BH⁵⁺ at a bond length of 1.5: a short moment bootstrap, with its complete proof

An electron moves around two fixed nuclei on the z axis: A, of charge 5, at z = −0.75, and B, of charge 1, at z = 0.75. The boron nucleus is A, not B. The electron's distances are a from A and b from B. E is the ground-state energy. In atomic units, without the constant Coulomb energy between A and B,
  H = −∇²/2 + V, with V = −5/a − 1/b.
A large variational calculation gives E ≈ −13.1674 (computed), and the continuum starts at 0. The task is to bound E from both sides without a basis set, by a proof that can be checked by hand.

Use the prolate spheroidal coordinates λ = 2(a + b)/3 and μ = 2(a − b)/3, and let p = λ² − μ², so that λ ≥ 1, −1 ≤ μ ≤ 1 and V = 16μ/(3p) − 8λ/p. The lowest state is unique and has no nodes, so it is a function of λ and μ. With Δ = ∇²,
  |∇λ|² = 16(λ² − 1)/(9p), |∇μ|² = 16(1 − μ²)/(9p), ∇λ·∇μ = 0, Δλ = 32λ/(9p), Δμ = −32μ/(9p).

Let ψ be the lowest state, ⟨X⟩ the mean of X with weight |ψ|², and g = ∇ ln ψ. For any function f, ⟨f(H − E)⟩ = 0, which after integrating by parts reads
  ⟨f|g|²/2 + f(V − E) − Δf/4⟩ = 0.
For any vector field Y, integrating by parts gives
  ⟨Y·g + div Y/2⟩ = 0,
where div(h∇v) = ∇h·∇v + hΔv. Here Y and ∇f must stay bounded near the charges, have no jumps, and grow at most like a power, so that no boundary term is left. The bootstrap keeps a few of these identities, forgets that they come from a wave function, and allows any probability distribution of the configuration and of g that satisfies them. The bound is the lowest energy of any allowed distribution. An identity that this distribution already satisfies can't improve it alone. One that it violates may not either, if other distributions tie with it. To prove a bound, add the identities with multipliers, so that f and Y become sums. Completing the square in g gives
  ⟨f(V − E) − Δf/4 + div Y/2 − |Y|²/(2f)⟩ ≤ 0, provided that f ≥ 0.
So if the function in these brackets is nowhere negative with E₀ in place of E, then (E − E₀)⟨f⟩ ≥ 0, and E ≥ E₀. “Proved” means that this was verified rigorously for all configurations by Bernstein subdivision. Proved bounds are rounded outwards, the window comes from the printed bounds, and its percentage is rounded up. Limits are for ε → 0⁺, and a vanishing probability can still add to a mean that is large there. The distributions are rounded, so they meet even the kept identities only to within about 3% of their terms.

Each round scans a list of 18 simple identities for single additions, taking each f with its matching Y. It also looks for groups, by adding all the identities up to some degree and, if they gain, dropping the least useful in turn. It sets aside additions that gain too little, are numerically doubtful, or would bring more than 6 new identities or 9 in all. Of the rest it keeps the one with the largest estimate of ln(old gap/new gap)/(n + 1), even if another has a better bound. Here n is the number of identities added, and the gap is to the computed E. Any other additions shown are picked afterwards, and only if their bounds are worse and don't nearly tie. The tests on the distributions also come afterwards, and play no part in the choice.

Start with (1) and (2):
  (1) f = 1: ⟨|g|²⟩/2 + 16⟨μ/p⟩/3 − 8⟨λ/p⟩ − E = 0.
  (2) Y = ∇λ: ⟨∇λ·g⟩ + 16⟨λ/p⟩/9 = 0.
With f = 1 and Y = 7.5∇λ, E ≥ −50 is proved.
The allowed distribution with the lowest energy is about this one (computed), which no wave function has:
  probability 1 at λ = 1/ε + 1, μ = 0 (far away, in the midplane), with g = −7.5∇λ
  probability 15ε at λ = 1, μ = ε − 1 (at A), with g = −7.5∇λ

Round 1. Some of the candidate identities, tested on this distribution with E = −50:
  (3) Y = ∇μ: ⟨∇μ·g⟩ − 16⟨μ/p⟩/9 = 0.
    Here the left side is 0 + 13.3 ≈ 13.3.
  (4) Y = μ∇μ: ⟨μ∇μ·g⟩ + 8⟨1/p⟩/9 − 8⟨μ²/p⟩/3 = 0.
    Here the left side is 0 + 6.7 − 20.0 ≈ −13.3.
  (5) f = μ: ⟨μ|g|²⟩/2 + 8⟨μ/p⟩/9 − 8⟨λμ/p⟩ + 16⟨μ²/p⟩/3 − E⟨μ⟩ = 0.
    Here the left side is 0 − 6.7 + 60.0 + 40.0 + 0 ≈ 93.3.
  (6) Y = μ∇λ: ⟨μ∇λ·g⟩ + 16⟨λμ/p⟩/9 = 0.
    Here the left side is 0 − 13.3 ≈ −13.3.
  (7) f = λ: ⟨λ|g|²⟩/2 − 8⟨λ/p⟩/9 − 8⟨λ²/p⟩ + 16⟨λμ/p⟩/3 − E⟨λ⟩ = 0.
    Here the left side tends to +∞.
  (8) Y = λ∇λ: ⟨λ∇λ·g⟩ + 8⟨λ²/p⟩/3 − 8⟨1/p⟩/9 = 0.
    Here the left side tends to −∞.
Adding identities to those kept so far would give (computed):
  (3): E ≥ −18.0
  (4): E ≥ −14.7
  (3) and (4): E ≥ −13.4
  (5) and (6): E ≥ −46.9
  (7) and (8): E ≥ −47.5
Keep (3) and (4). With f = 1 and Y = 3.81∇λ + (3.03 − 0.73μ)∇μ, E ≥ −13.46 is proved.
The allowed distribution with the lowest energy is about this one (computed), which no wave function has:
  probability 0.967 at λ = 1.14, μ = −0.88 (0.20 from A), with g = −3.81∇λ − 3.67∇μ
  probability 0.033 at λ = 1.14, μ = 1 (on the axis, 0.11 from B), with g = −3.81∇λ − 2.3∇μ

Round 2. Some of the candidate identities, tested on this distribution with E = −13.46:
  (9) Y = μ²∇μ: ⟨μ²∇μ·g⟩ + 16⟨μ/p⟩/9 − 32⟨μ³/p⟩/9 = 0.
    Here the left side is −2.10 − 2.68 + 4.07 ≈ −0.71.
  (5) as above.
    Here the left side is −10.2 − 1.3 + 13.8 + 8.2 − 11.0 ≈ −0.5.
  (6) as above.
    Here the left side is 3.06 − 3.06 ≈ 0.00.
  (10) Y = λ∇μ: ⟨λ∇μ·g⟩ − 16⟨λμ/p⟩/9 = 0.
    Here the left side is −3.09 + 3.06 ≈ −0.03.
Adding identities to those kept so far would give (computed):
  (9): E ≥ −13.217
  (5) and (6): E ≥ −13.229
  (6): no gain (meaning under about 1% of what is left to gain)
  (10): no gain
Keep (9). The optimum is near f = 1 and Y = 3.77∇λ + (3.35 − 0.734μ − 0.355μ²)∇μ.
The search goes on, and adds identities in two more rounds. A short proof is then sought for each round in turn, from the last back, and this is the latest round that gives one. The best bound proved along the way, by Bernstein subdivision, is E ≥ −13.194, with f = 1 − 0.025λ − 0.412μ + 0.005λ² and Y = (3.644 − 1.6μ)∇λ + (3.183 − 2μ − 0.2μ²)∇μ.

No short proof is found for E₀ = −13.22 or −13.24, so settle for E₀ = −13.26. Try larger and larger scales for the multipliers, rounding them to whole numbers one at a time and optimizing the rest again. The shortest proof found has f = 50 and Y = 189∇λ + (168 − 37μ − 18μ²)∇μ. Then
  Δf = 0
  div Y = −16(37 − 378λ + 372μ − 111μ² − 72μ³)/(9p)
  |Y|² = 63504(λ² − 1)/p + 16(1 − μ²)(168 − 37μ − 18μ²)²/(9p)
  U = f(V − E₀) − Δf/4 + div Y/2 = (5967p − 8(37 + 72λ + 72μ − 111μ² − 72μ³))/(9p)
No term of f is negative, so it remains to show that 2fU ≥ |Y|². Multiply by D = 9(λ² − μ²), which is positive:
  2DU = −592 − 1152λ − 1152μ + 11934λ² − 10158μ² + 1152μ³
  D|Y|² = −119952 − 198912μ + 571536λ² − 526448μ² + 220224μ³ + 80048μ⁴ − 21312μ⁵ − 5184μ⁶
  N = D(2fU − |Y|²) = 90352 − 57600λ + 141312μ + 25164λ² + 18548μ² − 162624μ³ − 80048μ⁴ + 21312μ⁵ + 5184μ⁶
N/(Df²) is lowest near λ = 1.2, μ = −0.74, so try simple squares, including some that are small there, along with factors that can't be negative in any configuration, and choose among them by linear programming:
  N = 2(1 − μ²)(2240 + 187μ²)(3 + 4μ)² + 728(6 − 5λ)² + 432(1 − μ)(2 + 3μ)² + 3955μ⁴(1 − μ²) + 3(1 + μ)⁴(11 + 7μ²) + 15102(1 + μ)²(1 − μ²)² + 6960(λ − 1)² + 1 + 4λ² + μ² + 2μ⁴
In the final forms, every term is a product of squares and of factors that are nonnegative in the allowed ranges, so N ≥ 0 everywhere, and E ≥ −13.26.

For an upper bound, try ψ = P exp(−S), with S = αλ and P a polynomial. With the parameters optimized (computed), a constant polynomial gives −6.0622. Add up to three more terms, one at a time, for as long as each closes at least 5% of the gap to the computed E and leaves the working short.
For the first of them, 10 candidates are tried. The best, and a few of those that do clearly worse, would give:
  λμ²: −6.7628
  λ: −6.0628
  λμ: −9.0624
  μ²: −6.7761
  μ: −9.1415
Keep μ.
The other nine are tried for the next term, and are listed in the same way:
  μ²: −11.5461
  μ⁴: −11.4999
  μ³: −9.4513
  λ: −9.1415
Keep μ².
The other eight are tried for the next term, and are listed in the same way:
  λ³: −11.5461
  λ: −11.5461
  μ⁴: −11.6636
  μ³: −12.7269
  λ²: −11.5461
Keep μ³.

Take S = 7λ/2 and P = 1 − 5μ + 25μ² − 24μ³. By the variational principle E ≤ ⟨WP² + |∇P|²/2⟩/⟨P²⟩, where ⟨X⟩ is now the mean of X with weight exp(−2S). Here
  W = V + ΔS/2 − |∇S|²/2 = 2(49 − 8λ + 24μ − 49λ²)/(9p)
  P² = 1 − 10μ + 75μ² − 298μ³ + 865μ⁴ − 1200μ⁵ + 576μ⁶
  |∇P|²/2 = 8(25 − 500μ + 3195μ² − 6700μ³ + 1964μ⁴ + 7200μ⁵ − 5184μ⁶)/(9p)
The volume element is proportional to λ² − μ², with μ from −1 to 1 and λ from 1 to ∞. Every integrand is then a polynomial times exp(−kλ), and the integrals Aₙ of λⁿ exp(−kλ) obey Aₙ = A₀ + nAₙ₋₁/k.
With the exact means, ⟨P²⟩ ≈ 171.3953 and ⟨WP² + |∇P|²/2⟩ ≈ −2176.606, which proves E ≤ −12.6993.

Together, −13.26 ≤ E ≤ −12.6993, a window of 0.5607. The continuum starts at 0, so the state is bound, and the window is at most 4.5% of its binding energy.